Mean-field theory and entanglement in the transverse-field Ising model on a bow tie

Each site has a spin ½ with Pauli matrices X, Y, Z, and a string is a product of these. Is the lowest energy of a product of single-site states also a lower bound on the lowest eigenvalue E₀?
  (a) H = Z₁Z₂ + Z₁Z₃ + Z₂Z₃ + Z₃Z₄ + Z₃Z₅ + Z₄Z₅ − 4X₁ − 4X₂ − 2X₃ − 4X₄ − 4X₅
  (b) H = 2Z₁Z₂ + 2Z₁Z₃ + 2Z₂Z₃ + 2Z₃Z₄ + 2Z₃Z₅ + 2Z₄Z₅ − 5X₁ − 5X₂ − 5X₃ − 5X₄ − 5X₅

Bounds are rounded outwards (lower ones down, upper ones up). Percentages come from the rounded numbers as printed.

(a) Such a product, with Bloch vectors (xᵢ, yᵢ, zᵢ), has the energy E = z₁z₂ + z₁z₃ + z₂z₃ + z₃z₄ + z₃z₅ + z₄z₅ − 4x₁ − 4x₂ − 2x₃ − 4x₄ − 4x₅. Each vector has length at most 1, so with one Lagrange multiplier for each site,
  L = 4(x₁² + z₁²) + 4(x₂² + z₂²) + 2(x₃² + z₃²) + 4(x₄² + z₄²) + 4(x₅² + z₅²) ≤ 18,
and completing the squares gives
  2E + L + 18 = 4(x₁ − 1)² + 4(x₂ − 1)² + 2(x₃ − 1)² + 4(x₄ − 1)² + 4(x₅ − 1)² + (1/4)(4z₁ + z₂ + z₃)² + (3/20)(5z₂ + z₃)² + (1/4)(z₃ + 4z₄ + z₅)² + (3/20)(z₃ + 5z₅)² + (6/5)z₃².
So every product of single-site states, and every mixture of them, has E ≥ −(18 + 18)/2 = −18.

Now allow entanglement, and take these blocks side by side (unnormalized, with Z = 1 on ↑):
  6|↑↑⟩ + 7|↑↓⟩ + 7|↓↑⟩ + 6|↓↓⟩ on sites 1 and 2, with ⟨X₁⟩ = ⟨X₂⟩ = 84/85, ⟨Z₁⟩ = ⟨Z₂⟩ = 0, ⟨Z₁Z₂⟩ = −13/85
  3|↑↑↑⟩ + 4|↑↑↓⟩ + 4|↑↓↑⟩ + 4|↑↓↓⟩ + 4|↓↑↑⟩ + 4|↓↑↓⟩ + 4|↓↓↑⟩ + 3|↓↓↓⟩ on sites 3, 4 and 5, with ⟨X₃⟩ = ⟨X₄⟩ = ⟨X₅⟩ = 56/57, ⟨Z₃⟩ = 0, ⟨Z₃Z₄⟩ = ⟨Z₃Z₅⟩ = ⟨Z₄Z₅⟩ = −7/57
A term's mean is the product of its parts' means in the blocks. This gives ⟨H⟩ = −13/85 − 7/57 − 7/57 − 7/57 − 4·(84/85) − 4·(84/85) − 2·(56/57) − 4·(56/57) − 4·(56/57) ≤ −18.2518. That is 1.4% deeper than the bound on products. So mean-field theory gives no lower bound, and every ground state is entangled.

On any set of mutually anticommuting strings P, Σ⟨P⟩² ≤ 1, because the operator Σ⟨P⟩P has the mean Σ⟨P⟩² and squares to that same number. These inequalities can be added with weights. The weighted sets
  2 × {Z₁Z₂, X₁}
  1 × {Z₁Z₂, X₂}
  2 × {Z₁Z₃, X₁}
  1 × {Z₁Z₃, X₃}
  3 × {Z₂Z₃, X₂}
  1 × {Z₃Z₄, X₃}
  2 × {Z₃Z₄, X₄}
  3 × {Z₃Z₅, X₅}
  2 × {Z₄Z₅, X₄}
  1 × {Z₄Z₅, X₅}
add up to 3⟨Z₁Z₂⟩² + 3⟨Z₁Z₃⟩² + 3⟨Z₂Z₃⟩² + 3⟨Z₃Z₄⟩² + 3⟨Z₃Z₅⟩² + 3⟨Z₄Z₅⟩² + 4⟨X₁⟩² + 4⟨X₂⟩² + 2⟨X₃⟩² + 4⟨X₄⟩² + 4⟨X₅⟩² ≤ 18. By Cauchy–Schwarz, with each squared coupling divided by its coefficient in that sum,
  ⟨H⟩² ≤ 18·(1/3 + 1/3 + 1/3 + 1/3 + 1/3 + 1/3 + 16/4 + 16/4 + 4/2 + 16/4 + 16/4) = 360,
so all states have ⟨H⟩ ≥ −6√10 ≥ −18.9737.

Hence −18.9737 ≤ E₀ ≤ −18.2518, a gap of 4.0% of the trial energy's depth below the spectrum's mean (at 0). Numerically (uncertified) E₀ ≈ −18.3940, so the lower bound has 80% of the slack.

(b) Here E = 2z₁z₂ + 2z₁z₃ + 2z₂z₃ + 2z₃z₄ + 2z₃z₅ + 2z₄z₅ − 5x₁ − 5x₂ − 5x₃ − 5x₄ − 5x₅. With
  L = 5(x₁² + z₁²) + 5(x₂² + z₂²) + 5(x₃² + z₃²) + 5(x₄² + z₄²) + 5(x₅² + z₅²) ≤ 25,
we have
  2E + L + 25 = 5(x₁ − 1)² + 5(x₂ − 1)² + 5(x₃ − 1)² + 5(x₄ − 1)² + 5(x₅ − 1)² + (1/5)(5z₁ + 2z₂ + 2z₃)² + (3/35)(7z₂ + 2z₃)² + (1/5)(2z₃ + 5z₄ + 2z₅)² + (3/35)(2z₃ + 7z₅)² + (19/7)z₃².
So every product of single-site states has E ≥ −(25 + 25)/2 = −25.

Now allow entanglement, and take these blocks side by side:
  4|↑↑⟩ + 5|↑↓⟩ + 5|↓↑⟩ + 4|↓↓⟩ on sites 1 and 2, with ⟨X₁⟩ = ⟨X₂⟩ = 40/41, ⟨Z₁⟩ = ⟨Z₂⟩ = 0, ⟨Z₁Z₂⟩ = −9/41
  2|↑↑↑⟩ + 3|↑↑↓⟩ + 3|↑↓↑⟩ + 3|↑↓↓⟩ + 3|↓↑↑⟩ + 3|↓↑↓⟩ + 3|↓↓↑⟩ + 2|↓↓↓⟩ on sites 3, 4 and 5, with ⟨X₃⟩ = ⟨X₄⟩ = ⟨X₅⟩ = 30/31, ⟨Z₃⟩ = 0, ⟨Z₃Z₄⟩ = ⟨Z₃Z₅⟩ = ⟨Z₄Z₅⟩ = −5/31
This gives ⟨H⟩ = 2·(−9/41) + 2·(−5/31) + 2·(−5/31) + 2·(−5/31) − 5·(40/41) − 5·(40/41) − 5·(30/31) − 5·(30/31) − 5·(30/31) ≤ −25.6789. That is 2.7% deeper than the bound on products, so the ground state is entangled.

The weighted sets
  4 × {Z₁Z₂, X₁}
  1 × {Z₁Z₂, X₂}
  2 × {Z₁Z₃, X₁}
  3 × {Z₁Z₃, X₃}
  5 × {Z₂Z₃, X₂}
  3 × {Z₃Z₄, X₃}
  2 × {Z₃Z₄, X₄}
  5 × {Z₃Z₅, X₅}
  4 × {Z₄Z₅, X₄}
  1 × {Z₄Z₅, X₅}
add up to 5⟨Z₁Z₂⟩² + 5⟨Z₁Z₃⟩² + 5⟨Z₂Z₃⟩² + 5⟨Z₃Z₄⟩² + 5⟨Z₃Z₅⟩² + 5⟨Z₄Z₅⟩² + 6⟨X₁⟩² + 6⟨X₂⟩² + 6⟨X₃⟩² + 6⟨X₄⟩² + 6⟨X₅⟩² ≤ 30. By Cauchy–Schwarz,
  ⟨H⟩² ≤ 30·(4/5 + 4/5 + 4/5 + 4/5 + 4/5 + 4/5 + 25/6 + 25/6 + 25/6 + 25/6 + 25/6) = 769,
so all states have ⟨H⟩ ≥ −√769 ≥ −27.7309.

Hence −27.7309 ≤ E₀ ≤ −25.6789, a gap of 8.0% of the trial energy's depth below the spectrum's mean (at 0). Numerically E₀ ≈ −25.9863, so the lower bound has 85% of the slack.